Spectral gap of a quantum tree with 14 vertices and 13 wires

The wires are AB, AC, BD, BJ, CF, CK, EH, EM, FG of length 1; AI, DE, DL, FN of length 3. The Hamiltonian is −d²/dx², with ψ continuous and outgoing slopes that add up to zero at each vertex, so λ₁ = 0. Bound the gap λ₂. How far does it rise when two vertices are merged?

Bounds are rounded outwards (lower ones down, upper ones up). Percentages and ratios come from the printed bounds.

Cutting any wire disconnects the graph, so rearrangement compares it only with an interval of the same length 21 (Nicaise): λ₂ ≥ π²/441 ≥ 0.0223.

From above, take ψ linear on each wire, with A = −3, B = 1, C = −6, D = 5, E = 11, F = −8, G = −8, H = 11, I = −4, J = 1, K = −6, L = 6, M = 11, N = −11.

wire | ℓ | ∫ψ′² | ∫ψ | ∫ψ²
AB | 1 | 16 | −1 | 7/3
AC | 1 | 9 | −9/2 | 21
AI | 3 | 1/3 | −21/2 | 37
BD | 1 | 16 | 3 | 31/3
BJ | 1 | 0 | 1 | 1
CF | 1 | 4 | −7 | 148/3
CK | 1 | 0 | −6 | 36
DE | 3 | 12 | 24 | 201
DL | 3 | 1/3 | 33/2 | 91
EH | 1 | 0 | 11 | 121
EM | 1 | 0 | 11 | 121
FG | 1 | 0 | −8 | 64
FN | 3 | 3 | −57/2 | 273
all | 21 | 182/3 | 1 | 1028

With its mean removed, λ₂ ≤ (182/3)/(1028 − 1²/21) = 1274/21587 ≤ 0.05902.

On all such functions, ∫ψ′² − 0.057∫ψ² has the diagonal (2.238, 2.943, 2.943, 1.534, 2.238, 2.238, 0.981, 0.981, 0.2763, 0.981, 0.981, 0.2763, 0.981, 0.2763) and the off-diagonals −1.0095 for ℓ = 1 and −0.3618 for ℓ = 3. Of its pivots 2.24, 2.49, 2.40, 1.11, 2.12, 1.81, 0.418, 0.500, 0.175, 0.268, −0.069, 0.932, 0.269, 0.011, one is negative, so these functions' gap exceeds 0.057. The rest of a general ψ vanishes at the vertices, adds its energy without a cross term, and costs at least π²/9. By Cauchy–Schwarz, 1/λ₂ ≤ 1/0.057 + 9/π², so λ₂ ≥ 0.05418. Dividing the wires into equal elements, the same two arguments give:

length | nodes | lower | upper | width/upper | time
1 | 22 | 0.05672 | 0.05706 | 0.60% | 3 ms
1/2 | 43 | 0.056771 | 0.056854 | 0.15% | 4 ms
1/4 | 85 | 0.056782 | 0.056804 | 0.039% | 8 ms
1/8 | 169 | 0.0567855 | 0.0567907 | 0.0092% | 30 ms

On a wire of length ℓ, a solution of energy k² is fixed by its end values, which allows an exact count. The number of levels below k² is Σ⌊kℓ/π⌋ plus the number of negative Gaussian pivots of the vertex matrix with diagonal Σ cot kℓ and off-diagonals −1/sin kℓ.

Here every kℓ is below π, so only the pivots count.

k | pivots, A to N | count
0.23829 | 9.39, 10.4, 10.1, 4.64, 8.88, 7.58, 1.75, 2.10, 0.723, 1.11, −0.363, 3.36, 1.08, 0.00016 | 1
0.2383 | 9.39, 10.4, 10.1, 4.64, 8.88, 7.58, 1.75, 2.10, 0.723, 1.11, −0.364, 3.36, 1.08, −1.5×10⁻⁵ | 2

The count alone gives 0.0567821 ≤ λ₂ ≤ 0.0567869, and its lower bound is 2.5 times the first one. The elements' best lower bound is sharper, so in all 0.0567855 ≤ λ₂ ≤ 0.0567869.

Merging is one constraint, so the new gap lies between λ₂ and λ₃. The same count gives λ₃ ≤ 0.1471, and is repeated for seven of the 91 pairs, starting where the trial ψ differs most.

merged | trial ψ at its vertices | new λ₂ ≥ | new λ₂ ≤ | change of midpoint
E with N | 11, −11 | 0.14201 | 0.14202 | +150%
H with K | 11, −6 | 0.10574 | 0.10575 | +86%
D with G | 5, −8 | 0.10464 | 0.10465 | +84%
J with M | 1, 11 | 0.071821 | 0.071822 | +26%
J with K | 1, −6 | 0.069903 | 0.069904 | +23%
K with N | −6, −11 | 0.060757 | 0.060758 | +7.0%
C with G | −6, −8 | 0.059905 | 0.059906 | +5.5%

Among these, the largest rise is 150%, for E with N.